The dipole moment μ_z of quartet TiH from density matrices under an energy cap

TiH has a bond of 1.75 Å, with z pointing from Ti to H. Ĥ is the Coulomb Hamiltonian of 5 electrons (18 more are frozen) in 7 orbitals: 6σ² 7σ¹ 3π² of Hartree–Fock (ROHF) in def2-TZVP, and the 3 virtual combinations closest to the MINAO space. Its rounded integrals define a finite-basis problem, not the continuum one. Energies are in mEh, with totals counted from E(ROHF) = −848.934 Eh. The spin-averaged Fock levels are 6σ −363 (74% on H), 7σ −86 (89% on Ti), 3π −61 (100% on Ti), 1δ 182 (100% on Ti) and 8σ 281 (89% on Ti). Percentages are uncertified weights of orbitals on atoms and, below, of vectors in excitations i → a of the ROHF determinant (only the largest are listed).

ψ is the lowest of 60 ⁴A₂ states (in C₂v), and A is the dipole moment μ_z, Σqz over all charges q, about the centre of nuclear charge (in D). Operators are projected on these states. Enclose ⟨A⟩ in ψ by semidefinite programs over the 215 elements of the spin-averaged one- and two-electron density matrices, given the electron number N, the spin S and an upper bound U on the energy. Only the mean of S² is imposed, which is weaker than working in the state of largest S_z. Bounds are rounded outwards. Widths are taken from the printed bounds; other table entries, intermediate steps and diagnostics use unrounded values.

The one-electron matrix of A has the rounded eigenvalues −7.6, 0.37 (×2), 0.44, 0.57 (×2), 4.33, and the frozen electrons add 6.63. Filling the unrounded ones from either end with 4 up spins and 1 down spin gives A₋ = −7.4 ≤ A ≤ A₊ = 16.9. Shell by shell, ROHF gives 6.635 (frozen electrons) − 2×6.862 (6σ) + 3.575 (7σ) + 2×0.573 (3π) ≈ −2.37. Every state has ⟨O†O⟩ ≥ 0 for O ~ aa (D), a†a† (Q) and a†a (G), and ⟨O†O + OO†⟩ ≥ 0 for aaa (T1) and a†aa (T2). For O ~ a†a that keep its spin and spatial symmetry, the eigenstate ψ also obeys 6 Brillouin equations ⟨[Ĥ, O]⟩ = 0 (B) and, being the lowest, stability, ⟨[O†, [Ĥ, O]]⟩ ≥ 0 (St). So ⟨A⟩ lies between the extremes of A over all density matrices that pass these tests and have ⟨Ĥ⟩ ≤ U; no gap is needed. With U = −16.26, from full CI, verified dual solutions give these intervals, whose widths are in units of 0.0158, the distance from ROHF's −2.3691 to the uncertified true −2.3533:
conditions | largest block | seconds | energy ≥ | ⟨A⟩ | width
D and occupations ≤ 2 | 13 | 0.22 | −647 | [−7.5, 11.7] | 1200
DQ | 13 | 0.31 | −70 | [−4.4, 4.7] | 580
DQG | 19 | 0.58 | −20.9 | [−3.3, −1.2] | 130
DQG + B | 19 | 0.61 | −20.9 | [−2.8, −1.6] | 76
DQG + T1 + T2 | 106 | 8.0 | −19.6 | [−3.2, −1.5] | 110
DQG + T1 + T2 + B | 106 | 7.2 | −19.6 | [−2.65, −1.97] | 43

B removes 43% of the DQG width. It cannot raise the energy bound, since the relaxed set is closed under orbital rotations. T1 and T2 take the distance from that bound to U from 4.64 to 3.34, for which a square-root law predicts a width of 2.1×√(3.34/4.64) ≈ 1.8; it is 1.7. Keeping occupations between 0 and 2, DQG + B gives [−5.2, 1.5] without D, [−2.9, −0.3] without Q and [−3.5, 4.6] without G.

On states of this N and S, with the squares O†O sorted by O's spin, the DQG certificates read, with rounded multipliers, A + 3.3 ⪰ 0.0964(U − Ĥ) + squares, whose mean in ψ includes 60% from singlet G, 16% from singlet D and 12% from triplet D; and −1.2 − A ⪰ 0.130(U − Ĥ) + squares, whose mean in ψ includes 57% from singlet G, 16% from singlet D and 12% from triplet G. DQG's extreme one-electron density matrices (uncertified) differ most in:
element | of A | at the minimum | in ψ | at the maximum
6σ–8σ | 2.01 | −0.041 | 0.048 | 0.181
6σ–7σ | 1.84 | −0.063 | −0.010 | 0.074
7σ–8σ | 0.93 | −0.143 | −0.037 | −0.020
6σ | −6.86 | 1.988 | 1.992 | 1.942
The minimum has |⟨[Ĥ, O]⟩| = 79 for the rotation of 6σ into 8σ, and a violated doublet T2 condition, led by a†(1δ) a(1δ) a(3π). The maximum has |⟨[Ĥ, O]⟩| = 80 for the rotation of 6σ into 8σ, and a violated doublet T2 condition, led by a†(1δ) a(1δ) a(3π).

Looser caps give these intervals, beside the extremes over genuine states under the same cap:
cap U | all ⁴A₂ states (uncertified) | DQG | DQG + B | DQG + B + St
none | – | [−7.4, 16.9] | [−6.2, 16.4] | [−5.7, 9.8]
0 (ROHF) | [−4.0, −0.2] | [−4.3, 0.4] | [−3.5, −0.5] | [−3.5, −0.5]
−14.7 (CISD) | [−2.9, −1.8] | [−3.4, −1.0] | [−2.8, −1.5] | [−2.8, −1.5]
−16.26 (full CI) | [−2.379, −2.327] | [−3.3, −1.2] | [−2.8, −1.6] | [−2.8, −1.6]

Under the ROHF cap, DQG + B gives a narrower interval than perfect knowledge of which density matrices belong to states would. With no cap, B and St leave 64% of DQG's interval, and B alone 93%. Every interval contains the ROHF value, −2.369, so the direction of the correlation shift is not decided. ⟨A⟩ is negative, as DQG is the first to prove, so that the H end is the negative one.